# Finding the square that refutes an approximate density matrix: the π electrons of the formamidinium ion with its C–N3 bond stretched to 3.40 Å

The formamidinium ion (CH₅N₂⁺, SMILES NC=[NH2+], with its heavy atoms numbered from the left), with its C–N3 bond stretched from 1.30 to 3.40 Å. Bond lengths in Å: N1–C 1.30. We keep 4 electrons in 3 localized RHF/cc-pVDZ orbitals, and freeze the other 20. Filled in the mean field: 1 = π(N1–C), 2 = p(N3). Empty: 3 = π*(N1–C).

H = Σ h_pq E_pq + ½ Σ (pq|rs) (E_pq E_rs − δ_qr E_ps), where E_pq = a†_p↑ a_q↑ + a†_p↓ a_q↓. It is defined by these rounded integrals, in units of 10 millihartree, with h_pq = h_qp and (pq|rs) = (qp|rs) = (rs|pq). Any others are zero.
h11 = −152, h22 = −160, h33 = −111, h13 = −7
(11|11) = 56, (11|22) = 13, (11|33) = 46, (22|22) = 68, (22|33) = 14, (33|33) = 55
(13|13) = 12
(11|13) = 9, (22|13) = −1, (33|13) = −4

Proved bounds are rounded outwards. Means, estimates and other approximate numbers below are rounded one at a time, so a list of them can miss its exact total in the last digit, and one that shows as zero may just be small.

Several common approximations to the lowest energy E of 4 electrons aren't the energy of any state, so they can fall below E. When one does, its one- and two-electron density matrices must give a negative mean to some operator that is really nonnegative. The aim is to find a simple one, a square |A|² = A†A, since the same squares are what a rigorous lower bound would need.

## A trial state

H is small enough to diagonalize numerically, so we use the ground state and its energy to choose a short trial state, allowing up to six configurations and 20 determinants in all. For an upper bound, mix these configurations, where |↑2↓⟩ means a†_1↑ a†_2↑ a†_2↓ a†_3↓ acting on the vacuum, and so on:
φ1 = |220⟩
φ2 = |022⟩
φ3 = |↑2↓⟩ − |↓2↑⟩
The determinant |220⟩ has the energy −2·152 − 2·160 + 56 + 68 + 4·13 = −448. By the Slater–Condon rules, the lower triangle of ⟨φi|H + 448|φj⟩ is
φ1: 0
φ2: 12, 85
φ3: 0, −26, 90
Take ψ = 20 φ1 − 3 φ2 − φ3. Then ⟨ψ|H + 448|ψ⟩ = −741 and ⟨ψ|ψ⟩ = 411, so E ≤ −448 − 741/411 ≤ −449.80.

## Three approximations

For each excited configuration φk, let v be its matrix element with φ1, d its diagonal element in the matrix above, and s = ⟨φk|φk⟩. Second-order (Epstein–Nesbet) perturbation theory gives it the amplitude −v/d and lowers the energy by v²/d. Treating the excitations as independent solves each 2 × 2 problem with φ1 exactly, which lowers the energy by √((d/2s)² + v²/s) − d/2s. The coupled electron pair approximation CEPA(0) keeps the couplings between the excitations, and solves Σ_l K_kl t_l = −v_k, with K the excited configurations' block of the matrix above. Each excitation then lowers the energy by −v t. We confine all three methods to these configurations, which we picked from the single and double excitations of φ1 in the ground state.

| configuration | v | d | s | second order | independent | CEPA(0) t | −v t |
| --- | --- | --- | --- | --- | --- | --- | --- |
| φ2 | 12 | 85 | 1 | 1.69 | 1.66 | −0.155 | 1.86 |
| φ3 | 0 | 90 | 2 | 0.00 | 0.00 | −0.045 | 0.00 |

The energies are about −449.69 from second-order perturbation theory, −449.66 from independent excitations and −449.86 from CEPA(0). Diagonalizing gives E ≈ −449.81 (computed, not proved), so one of them is too low. Consider CEPA(0).

## Its density matrices

The linear equations make ⟨u|H − E₁|u⟩ stationary, for u = φ1 + Σ t φ and E₁ the energy of φ1, and its value is then Σ v t. So the method's energy is Σ w ⟨u|H|u⟩ for these unnormalized vectors u and weights w, with the amplitudes rounded:
u1 = φ1 − 0.155 φ2 − 0.045 φ3, with w = 1
u2 = φ1, with w = −0.028075
The last weight makes Σ w ⟨u|u⟩ = 1. With these rounded amplitudes, taking the means of all one- and two-electron operators by the same rule gives the energy −449.86 and the occupations (1.948, 2.000, 0.052), after rounding. Only φ1 has a negative weight. So a square can be negative only if it is smaller on u1 than on φ1, for their lengths.

## The search

Let P_pp = a_p↓ a_p↑ and P_pq = a_q↓ a_p↑ + a_p↓ a_q↑ remove singlet pairs, let R_pq = (√2 a_q↑ a_p↑, a_q↓ a_p↑ + a_q↑ a_p↓, √2 a_q↓ a_p↓) remove a triplet pair, and let S_pq = ½ a_p† σ a_q, with σ the Pauli matrices. Write P12 for P_pq with p = 1 and q = 2, and so on, and sum a vector's square over its components. Squares of the P and R make up the D condition, those of their adjoints the Q condition, and those of the E and S the G condition. In each of the six types P, R, P†, R†, E and S, start from an operator A that annihilates φ1, and an operator B that takes φ1, or another configuration, to the same place as A takes an excited configuration. The mean of |A + cB|² is least at c = −⟨A†B⟩/⟨B†B⟩, where it is ⟨A†A⟩ − ⟨A†B⟩²/⟨B†B⟩. To find such pairs, compute these means for every A that annihilates φ1 and every B of its type that doesn't, apart from the E_pp and S_pp.

Of the ten pairs with |⟨A†B⟩| > 0.02 and ⟨B†B⟩ > 0.1, the table has the eight with the largest ⟨A†B⟩²/⟨B†B⟩, taking at most two of each type.

| A | B | ⟨A†A⟩ | ⟨A†B⟩ | ⟨B†B⟩ | least mean |
| --- | --- | --- | --- | --- | --- |
| P13 | P11 | 0.0081 | −0.0900 | 0.9719 | −0.0002 |
| P33 | P11 | 0.0240 | −0.1550 | 0.9719 | −0.0007 |
| R23 | R12 | 0.1563 | 0.2282 | 5.8437 | 0.1474 |
| P11† | P33† | 0.0240 | −0.1550 | 0.9719 | −0.0007 |
| P13† | P33† | 0.0081 | 0.0900 | 0.9719 | −0.0002 |
| E12 | E32 | 0.0521 | 0.0761 | 1.9479 | 0.0491 |
| E13 | E31 | 0.0561 | −0.3100 | 1.9520 | 0.0069 |
| S13 | S31 | 0.03604 | 0.23250 | 1.45789 | −0.0010 |

An operator can take part in several excitations, and then it needs a partner for each. So in each type, take up to ten operators from the leading pairs, and try every set of two to four of them that has an A and a B and is connected by means above 0.02 in size. The best set is the one whose matrix of means ⟨X†Y⟩ has the lowest eigenvalue, after a penalty for each extra operator. Of the twelve sets tried, the best in each type has only two operators.

## A negative square

Among the best sets of each type, the most negative eigenvalue is about −0.0010, and comes from moving an electron with a spin matrix. Rounding its eigenvector gives the square
|S13 − 0.16 S31|²
Its matrix elements ⟨u|·|u⟩ in u1 and u2 are about 0.00004 and 0.03840. With their weights these add up to about −0.00104, and exact arithmetic confirms that the sum is negative. In ψ, which is a real state, the same square has the mean 0.00015.

## Result

So it is proved that no state, pure or mixed, has these density matrices: they break the G condition. The lowest eigenvalues of the whole D, Q and G matrices, in these operators, are about −0.0009, −0.0009 and −0.0016. Imposing all three conditions and minimizing gives a lower bound of about −449.81 (computed, not proved), which rules out the approximate energy too, by 0.05.

# The same method for 5 electrons in 5 orbitals of MnH₃⁺

MnH₃⁺, trigonal planar at the metal. It lies in the xz plane. Bond lengths in Å: Mn–H3 1.67. We keep 5 electrons in 5 localized ROHF/def2-SVP orbitals of the quartet, and freeze the other 22. Filled in the mean field: 1 = σ(Mn–H3). Half filled: 2 = dxy(Mn), 3 = dyz(Mn), 4 = d(Mn). Empty: 5 = σ*(Mn–H3).

H = Σ h_pq E_pq + ½ Σ (pq|rs) (E_pq E_rs − δ_qr E_ps), where E_pq = a†_p↑ a_q↑ + a†_p↓ a_q↓. It is defined by these rounded integrals, in millihartree, with h_pq = h_qp and (pq|rs) = (qp|rs) = (rs|pq). Any others are zero.
h11 = −2657, h22 = −3536, h33 = −3519, h44 = −3466, h55 = −2381, h14 = −160, h15 = −463, h23 = 14, h45 = −113
(11|11) = 528, (11|22) = 478, (11|33) = 469, (11|44) = 459, (11|55) = 471, (22|22) = 902, (22|33) = 831, (22|44) = 830, (22|55) = 509, (33|33) = 902, (33|44) = 830, (33|55) = 504, (44|44) = 856, (44|55) = 492, (55|55) = 469
(12|12) = 13, (13|13) = 11, (14|14) = 15, (15|15) = 159, (23|23) = 35, (24|24) = 25, (25|25) = 15, (34|34) = 25, (35|35) = 15, (45|45) = 20
(11|14) = 17, (11|15) = −45, (11|23) = −8, (11|45) = 28, (22|14) = 51, (22|15) = 179, (22|45) = 45, (33|14) = 43, (33|15) = 179, (33|45) = 34, (44|14) = 48, (44|15) = 170, (44|45) = 40, (55|14) = 19, (55|15) = −3, (55|23) = −5, (55|45) = 27
(12|13) = −2, (12|24) = −2, (12|25) = 12, (12|34) = 5, (13|24) = 5, (13|34) = 4, (13|35) = 12, (14|15) = 20, (14|23) = −7, (14|45) = 16, (15|45) = 5, (23|45) = −9, (24|25) = −2, (24|35) = 5, (25|34) = 5, (34|35) = 4

Several common approximations to the lowest energy E of 5 electrons aren't the energy of any state, so they can fall below E.

## A trial state

H is small enough to diagonalize numerically, so we use the ground state and its energy to choose a short trial state, allowing up to six configurations and 20 determinants in all. For an upper bound, mix these configurations, where |2↑↑↑0⟩ means a†_1↑ a†_1↓ a†_2↑ a†_3↑ a†_4↑ acting on the vacuum, and so on:
φ1 = |2↑↑↑0⟩
φ2 = |0↑↑↑2⟩
φ3 = |↑↑↑↑↓⟩ − |↑↑↑↓↑⟩ − |↑↑↓↑↑⟩ + |↓↑↑↑↑⟩
φ4 = |2↑↑0↑⟩
φ5 = |0↑↑2↑⟩
φ6 = |↑↑↑20⟩
The determinant |2↑↑↑0⟩ has the energy −2·2657 − 3536 − 3519 − 3466 + 528 + 2·478 + 2·469 + 2·459 + 831 + 830 + 830 − 13 − 11 − 15 − 35 − 25 − 25 = −10128. By the Slater–Condon rules, the lower triangle of ⟨φi|H + 10128|φj⟩ is
φ1: 0
φ2: 159, 680
φ3: −68, 68, 768
φ4: 0, −20, 66, 338
φ5: −20, −33, 6, 15, 629
φ6: 1, −5, 30, −16, 195, 232
Take ψ = 100 φ1 − 23 φ2 + 9 φ3 − 3 φ4 + 3 φ5 − 4 φ6. Then ⟨ψ|H + 10128|ψ⟩ = −470269 and ⟨ψ|ψ⟩ = 10887, so E ≤ −10128 − 470269/10887 ≤ −10171.1.

## Three approximations

| configuration | v | d | s | second order | independent | CEPA(0) t | −v t |
| --- | --- | --- | --- | --- | --- | --- | --- |
| φ2 | 159 | 680 | 1 | 37.18 | 35.34 | −0.2453 | 39.00 |
| φ3 | −68 | 768 | 4 | 6.02 | 5.84 | 0.11582 | 7.88 |
| φ4 | 0 | 338 | 1 | 0.00 | 0.00 | −0.042 | 0.00 |
| φ5 | −20 | 629 | 1 | 0.64 | 0.64 | 0.037 | 0.74 |
| φ6 | 1 | 232 | 1 | 0.00 | 0.00 | −0.058 | 0.06 |

The energies are about −10171.8 from second-order perturbation theory, −10169.8 from independent excitations and −10175.7 from CEPA(0). Diagonalizing gives E ≈ −10173.0 (computed, not proved), so one of them is too low. Consider CEPA(0).

## Its density matrices

The linear equations make ⟨u|H − E₁|u⟩ stationary, for u = φ1 + Σ t φ and E₁ the energy of φ1, and its value is then Σ v t. So the method's energy is Σ w ⟨u|H|u⟩ for these unnormalized vectors u and weights w, with the amplitudes rounded:
u1 = φ1 − 0.245 φ2 + 0.116 φ3 − 0.042 φ4 + 0.037 φ5 − 0.058 φ6, with w = 1
u2 = φ1, with w = −0.120346
With these rounded amplitudes, taking the means of all one- and two-electron operators by the same rule gives the energy −10175.7 and the occupations (1.820, 1.000, 1.000, 1.003, 0.177), after rounding. Only φ1 has a negative weight. So a square can be negative only if it is smaller on u1 than on φ1, for their lengths.

## The search

Of the 56 pairs with |⟨A†B⟩| > 0.02 and ⟨B†B⟩ > 0.1, the table has the eight with the largest ⟨A†B⟩²/⟨B†B⟩, taking at most two of each type.

| A | B | ⟨A†A⟩ | ⟨A†B⟩ | ⟨B†B⟩ | least mean |
| --- | --- | --- | --- | --- | --- |
| P35 | P13 | 0.1138 | −0.2888 | 0.9352 | 0.0246 |
| P45 | P14 | 0.1152 | −0.2910 | 0.9368 | 0.0248 |
| P13† | P35† | 0.1152 | −0.2867 | 0.9368 | 0.0275 |
| P14† | P45† | 0.1138 | −0.2888 | 0.9352 | 0.0246 |
| R13† | R35† | 0.24473 | −0.29099 | 2.70914 | 0.2135 |
| E15 | E51 | 0.1214 | −0.4900 | 1.7644 | −0.0147 |
| E35 | E31 | 0.1138 | −0.2888 | 0.9352 | 0.0246 |
| S15 | S51 | 0.1180 | 0.3675 | 1.3502 | 0.0180 |

Of the 91 sets tried, the best in each type has only two operators.

## A negative square

Among the best sets of each type, the most negative eigenvalue is about −0.0136, and comes from moving an electron. Rounding its eigenvector gives the square
|E15 + 0.28 E51|²
Its matrix elements ⟨u|·|u⟩ in u1 and u2 are about 0.00422 and 0.15680. With their weights these add up to about −0.01465, and exact arithmetic confirms that the sum is negative. In ψ, which is a real state, the same square has the mean 0.00560.

## Result

So it is proved that no state, pure or mixed, has these density matrices: they break the G condition. The lowest eigenvalues of the whole D, Q and G matrices, in these operators, are about −0.0077, −0.0079 and −0.0154. Imposing all three conditions and minimizing gives a lower bound of about −10177.9 (computed, not proved), which is 2.2 below the approximate energy. So these squares rule out the method's density matrices, but this bound doesn't rule out its energy.

# The same method for one Si=C bond and one Si–H σ bond of the cation [NH3+]C=C=[SiH2]

The cation C₂H₆NSi⁺ (SMILES [NH3+]C=C=[SiH2], with its heavy atoms numbered from the left). Bond lengths in Å: C3–Si 1.76; Si–H9 1.45. We keep 6 electrons in 6 localized RHF/cc-pVDZ orbitals, and freeze the other 32. Filled in the mean field: 1 = σ(C3–Si), 2 = σ(Si–H9), 3 = π(C3–Si). Empty: 4 = π*(C3–Si), 5 = σ*(Si–H9), 6 = σ*(C3–Si). Only the repulsion integrals that round to at least 20 millihartree in size are kept, and the mean field of the others is included in h.

H = Σ h_pq E_pq + ½ Σ (pq|rs) (E_pq E_rs − δ_qr E_ps), where E_pq = a†_p↑ a_q↑ + a†_p↓ a_q↓. It is defined by these rounded integrals, in units of 5 millihartree, with h_pq = h_qp and (pq|rs) = (qp|rs) = (rs|pq). Any others are zero.
h11 = −575, h22 = −470, h33 = −444, h44 = −391, h55 = −346, h66 = −382, h12 = −14, h15 = −9, h16 = −31, h23 = 2, h25 = −15, h26 = 23, h34 = −23, h45 = −1, h46 = −3, h56 = 29
(11|11) = 126, (11|22) = 54, (11|33) = 89, (11|44) = 75, (11|55) = 59, (11|66) = 98, (22|22) = 119, (22|33) = 46, (22|44) = 60, (22|55) = 102, (22|66) = 61, (33|33) = 82, (33|44) = 68, (33|55) = 50, (33|66) = 75, (44|44) = 71, (44|55) = 60, (44|66) = 71, (55|55) = 97, (55|66) = 63, (66|66) = 88
(13|13) = 12, (16|16) = 20, (24|24) = 4, (25|25) = 23, (26|26) = 4, (34|34) = 18, (36|36) = 4, (45|45) = 4, (46|46) = 6, (56|56) = 5
(11|15) = −5, (11|16) = 20, (11|25) = 9, (11|26) = −7, (11|34) = 14, (11|56) = −7, (22|15) = 7, (22|16) = −7, (22|25) = −15, (22|34) = −10, (33|16) = 13, (33|25) = 6, (33|26) = −5, (33|34) = 16, (33|56) = −5, (44|16) = 4, (44|25) = 8, (55|15) = 5, (55|16) = −6, (55|25) = −14, (55|34) = −9, (66|16) = 11, (66|25) = 8, (66|34) = 6, (66|56) = −4
(13|46) = 7, (16|34) = 14, (24|45) = 4

Several common approximations to the lowest energy E of 6 electrons aren't the energy of any state, so they can fall below E.

## A trial state

H is small enough to diagonalize numerically, so we use the ground state and its energy to choose a short trial state, allowing up to six configurations and 20 determinants in all. For an upper bound, mix these configurations, where |↑2↑↓0↓⟩ means a†_1↑ a†_2↑ a†_2↓ a†_3↑ a†_4↓ a†_6↓ acting on the vacuum, and so on:
φ1 = |222000⟩
φ2 = |↑2↑↓0↓⟩ − |↑2↓↑0↓⟩ − |↓2↑↓0↑⟩ + |↓2↓↑0↑⟩
φ3 = |220200⟩
φ4 = |202020⟩
φ5 = |022002⟩
φ6 = |22↑↓00⟩ − |22↓↑00⟩
The determinant |222000⟩ has the energy −2·575 − 2·470 − 2·444 + 126 + 119 + 82 + 4·54 + 4·89 + 4·46 − 2·12 = −1919. By the Slater–Condon rules, the lower triangle of ⟨φi|H + 1919|φj⟩ is
φ1: 0
φ2: 56, 972
φ3: 18, 42, 111
φ4: 23, 0, 0, 262
φ5: 20, 42, 0, 0, 328
φ6: 2, −32, −30, 0, 0, 130
Take ψ = 100 φ1 − 5 φ2 − 15 φ3 − 9 φ4 − 5 φ5 − 5 φ6. Then ⟨ψ|H + 1919|ψ⟩ = −89153 and ⟨ψ|ψ⟩ = 10481, so E ≤ −1919 − 89153/10481 ≤ −1927.50.

## Three approximations

| configuration | v | d | s | second order | independent | CEPA(0) t | −v t |
| --- | --- | --- | --- | --- | --- | --- | --- |
| φ2 | 56 | 972 | 4 | 3.2263 | 3.1846 | −0.050453 | 2.8254 |
| φ3 | 18 | 111 | 1 | 2.9189 | 2.8460 | −0.160603 | 2.8909 |
| φ4 | 23 | 262 | 1 | 2.0191 | 2.0038 | −0.087786 | 2.0191 |
| φ5 | 20 | 328 | 1 | 1.2195 | 1.2150 | −0.054515 | 1.0903 |
| φ6 | 2 | 130 | 2 | 0.0308 | 0.0308 | −0.06487 | 0.1297 |

The energies are about −1928.41 from second-order perturbation theory, −1928.28 from independent excitations and −1927.96 from CEPA(0). Diagonalizing gives E ≈ −1928.05 (computed, not proved), so two of them are too low. Consider independent excitations.

## Its density matrices

For u = φ1 + t φk, and E₁ the energy of φ1, ⟨u|H − E₁|u⟩ is 2tv + t²d. Dividing by ⟨u|u⟩ and minimizing solves the 2 × 2 problem. So the method's energy is Σ w ⟨u|H|u⟩ for these unnormalized vectors u and weights w, with the amplitudes rounded:
u1 = φ1 − 0.057 φ2, with w = 1/1.012996
u2 = φ1 − 0.158 φ3, with w = 1/1.024964
u3 = φ1 − 0.087 φ4, with w = 1/1.007569
u4 = φ1 − 0.061 φ5, with w = 1/1.003721
u5 = φ1 − 0.015 φ6, with w = 1/1.00045
u6 = φ1, with w = −4
With these rounded amplitudes, taking the means of all one- and two-electron operators by the same rule gives the energy −1928.28 and the occupations (1.980, 1.985, 1.938, 0.062, 0.015, 0.020), after rounding. Only φ1 has a negative weight. So a square can be negative only if it is smaller on the other vectors, taken together, than on φ1, for their lengths.

## The search

Of the 40 pairs with |⟨A†B⟩| > 0.02 and ⟨B†B⟩ > 0.1, the table has the eight with the largest ⟨A†B⟩²/⟨B†B⟩, taking at most two of each type.

| A | B | ⟨A†A⟩ | ⟨A†B⟩ | ⟨B†B⟩ | least mean |
| --- | --- | --- | --- | --- | --- |
| P44 | P33 | 0.0244 | −0.1542 | 0.9624 | −0.0003 |
| R46 | R13 | 0.0192 | 0.3376 | 5.7725 | −0.0005 |
| P33† | P44† | 0.0244 | −0.1542 | 0.9624 | −0.0003 |
| R13† | R46† | 0.0192 | 0.3376 | 5.7725 | −0.0005 |
| E16 | E43 | 0.0331 | −0.2251 | 1.9513 | 0.0071 |
| E34 | E43 | 0.0753 | −0.3083 | 1.9513 | 0.0266 |
| S25 | S52 | 0.0113 | 0.1295 | 1.4887 | 0.0000 |
| S34 | S43 | 0.0365 | 0.2312 | 1.4435 | −0.0005 |

Of the 37 sets tried, here is the best in each type, unless it has only two operators, with the lower triangle of its matrix of means.

For removing a singlet pair:
P44: 0.0244
P34: 0.0000, 0.0266
P33: −0.1542, −0.0300, 0.9624
Before rounding, its lowest eigenvalue is about −0.0012.

For removing a triplet pair:
R14: 0.1667
R46: 0.0000, 0.0192
R13: −0.0900, 0.3376, 5.7725
Before rounding, its lowest eigenvalue is about −0.0007.

For adding a singlet pair:
P33†: 0.0244
P34†: 0.0000, 0.0266
P44†: −0.1542, 0.0300, 0.9624
Before rounding, its lowest eigenvalue is about −0.0012.

For adding a triplet pair:
R13†: 0.0192
R36†: 0.0000, 0.1667
R46†: 0.3376, 0.0900, 5.7725
Before rounding, its lowest eigenvalue is about −0.0007.

For moving an electron:
E16: 0.0331
E34: 0.0000, 0.0753
E43: −0.2251, −0.3083, 1.9513
E61: −0.1215, −0.2251, 0.0000, 1.9926
Before rounding, its lowest eigenvalue is about −0.0465.

## A negative square

Among the best sets of each type, the most negative eigenvalue is about −0.0465, and comes from moving an electron. Rounding its eigenvector gives the square
|E16 + 0.98 E34 + 0.26 E43 + 0.17 E61|²
Its matrix elements ⟨u|·|u⟩ in u1, u2, u3, u4, u5 and u6 are about 0.05193, 0.08136, 0.19446, 0.15947, 0.19395 and 0.19300. With their weights these add up to about −0.09562, and exact arithmetic confirms that the sum is negative. In ψ, which is a real state, the same square has the mean 0.01960.

## Result

So it is proved that no state, pure or mixed, has these density matrices: they break the G condition. The lowest eigenvalues of the whole D, Q and G matrices, in these operators, are about −0.0012, −0.0012 and −0.0473. Imposing all three conditions and minimizing gives a lower bound of about −1928.77 (computed, not proved), which is 0.49 below the approximate energy. So these squares rule out the method's density matrices, but this bound doesn't rule out its energy.